The spinless Salpeter equation for a particle of mass 1 in a spiked oscillator

In the continuum in three dimensions (ħ = c = 1), H = √(p² + 1) + V(r), with V = r² + 10/√r. Bound the lowest level E for ℓ = 0, 1 and 2. Gaps are relative to the kinetic energy, without the rest mass.

Bounds are rounded outwards (lower ones down, upper ones up). Gaps and other percentages come from the printed numbers.

Two local substitutes for the root give lower bounds. One is Herbst's inequality, which in the sector ℓ is |p| ≥ C/r with C = 2Γ(ℓ/2 + 1)²/Γ(ℓ/2 + ½)². It's applied after √(p² + 1) ≥ s|p| + √(1 − s²) for any s in [0, 1]. The other uses that the square root is operator monotone: for any φ(r), 1 + p² ≥ M = 1 + φ′ + (2ℓ + 2)φ/r − φ², so H ≥ V + √M if M ≥ 0. From above, the root lies below each tangent (1 + p² + μ²)/(2μ), which gives a Schrödinger operator, and Ritz's method can take it exactly in momentum space. All bounds are proved in interval arithmetic. Brackets show the gap to the best bound on the other side.

For ℓ = 0, where the kinetic energy is about 0.559 (uncertified):
- With C = 2/π and s = 0.4, V + 0.4C/r ≥ 10.5819, with its minimum at r ≈ 1.5, and the mass adds about 0.9165, so E ≥ 11.498 (151%).
- φ = 11r/(25 + r²) gives M = 1 + 33/(25 + r²) − 143r²/(25 + r²)² and E ≥ 11.748 (106%), tightest at r ≈ 1.5.
- The best φ solves a Klein–Gordon problem: a validated node count shows 1 + p² ≥ max(12.227 − V, 0)², so E ≥ 12.227 (21%).
- The nonrelativistic tangent μ = 1 adds 1 to the level of p²/2 + V, at most 11.5704, so E ≤ 12.571 (62%).
- The tangent μ = 1.58 adds about 1.10646 to the level of p²/3.16 + V, at most 11.32351, so E ≤ 12.430 (36%).
- The radial function e^(−1.1r) has ⟨V⟩ ≈ 12.3380 and ⟨p²⟩ = 1.21, so Jensen's inequality would put its kinetic term below 1.4867. Its momentum density, ∝ p²/(p² + 1.21)⁴, gives about 1.4176, so E ≤ 13.756 (274%).
- Polynomials of 4, 6 and 8 terms times e^(−6r) give E ≤ 13.737, 12.457 and 12.343 (1.9 s).
So 12.227 ≤ E ≤ 12.343, a gap of 21%.

For ℓ = 1, where the kinetic energy is about 0.891 (uncertified):
- With C = π/2 and s = 0.72, V + 0.72C/r ≥ 11.1642, with its minimum at r ≈ 1.5, and the mass adds about 0.6940, so E ≥ 11.858 (90%).
- φ = 5r/(4 + r²) gives M = 1 + 25/(4 + r²) − 35r²/(4 + r²)² and E ≥ 12.117 (61%), tightest at r ≈ 1.6.
- φ = 11r/(4 + r²) − 2.9r/(1 + r²) gives M = 1 − 14.5/(1 + r²) + 55/(4 + r²) − 2.61r²/(1 + r²)² + 63.8r²/((1 + r²)(4 + r²)) − 143r²/(4 + r²)² and E ≥ 12.268 (44%), tightest at r ≈ 1.7.
- The best φ gives E ≥ 12.592 (7.7%).
- The nonrelativistic tangent μ = 1 adds 1 to the level of p²/2 + V, at most 12.0750, so E ≤ 13.075 (54%).
- The tangent μ = 1.91 adds about 1.2168 to the level of p²/3.82 + V, at most 11.5059, so E ≤ 12.723 (15%).
- The radial function r e^(−1.6r) has ⟨V⟩ ≈ 11.5995 and ⟨p²⟩ = 2.56, so Jensen's inequality would put its kinetic term below 1.8868. Its momentum density, ∝ p⁴/(p² + 2.56)⁶, gives about 1.7964, so E ≤ 13.396 (90%).
- Polynomials of 4, 6 and 8 terms times r e^(−6r) give E ≤ 13.350, 12.676 and 12.661 (1.9 s).
So 12.592 ≤ E ≤ 12.661, a gap of 7.7%. The last Ritz step gained 22% of that.

For ℓ = 2, where the kinetic energy is about 1.30 (uncertified):
- With C = 8/π and s = 0.85, V + 0.85C/r ≥ 11.817, with its minimum at r ≈ 1.6, and the mass adds about 0.527, so E ≥ 12.34 (58%).
- φ = 7r/(4 + r²) gives M = 1 + 49/(4 + r²) − 63r²/(4 + r²)² and E ≥ 12.62 (36%), tightest at r ≈ 1.7.
- φ = 13r/(4 + r²) − 3.3r/(1 + r²) gives M = 1 − 23.1/(1 + r²) + 91/(4 + r²) − 4.29r²/(1 + r²)² + 85.8r²/((1 + r²)(4 + r²)) − 195r²/(4 + r²)² and E ≥ 12.75 (26%), tightest at r ≈ 1.7.
- The best φ gives E ≥ 13.044 (3.5%).
- The nonrelativistic tangent μ = 1 adds 1 to the level of p²/2 + V, at most 12.8711, so E ≤ 13.872 (64%).
- The tangent μ = 2.3 adds about 1.3674 to the level of p²/4.6 + V, at most 11.7768, so E ≤ 13.145 (7.8%).
- The radial function r² e^(−2.2r) has ⟨V⟩ ≈ 11.2797 and ⟨p²⟩ = 4.84, so Jensen's inequality would put its kinetic term below 2.4167. Its momentum density, ∝ p⁶/(p² + 4.84)⁸, gives about 2.3048, so E ≤ 13.585 (42%).
- Polynomials of 4, 6 and 8 terms times r² e^(−6r) give E ≤ 13.3851, 13.0911 and 13.0897 (2.0 s).
So 13.044 ≤ E ≤ 13.0897, a gap of 3.5%. The last Ritz step gained 3.1% of that.

The step from ℓ = 0 to ℓ = 1 is therefore between 0.24 and 0.44.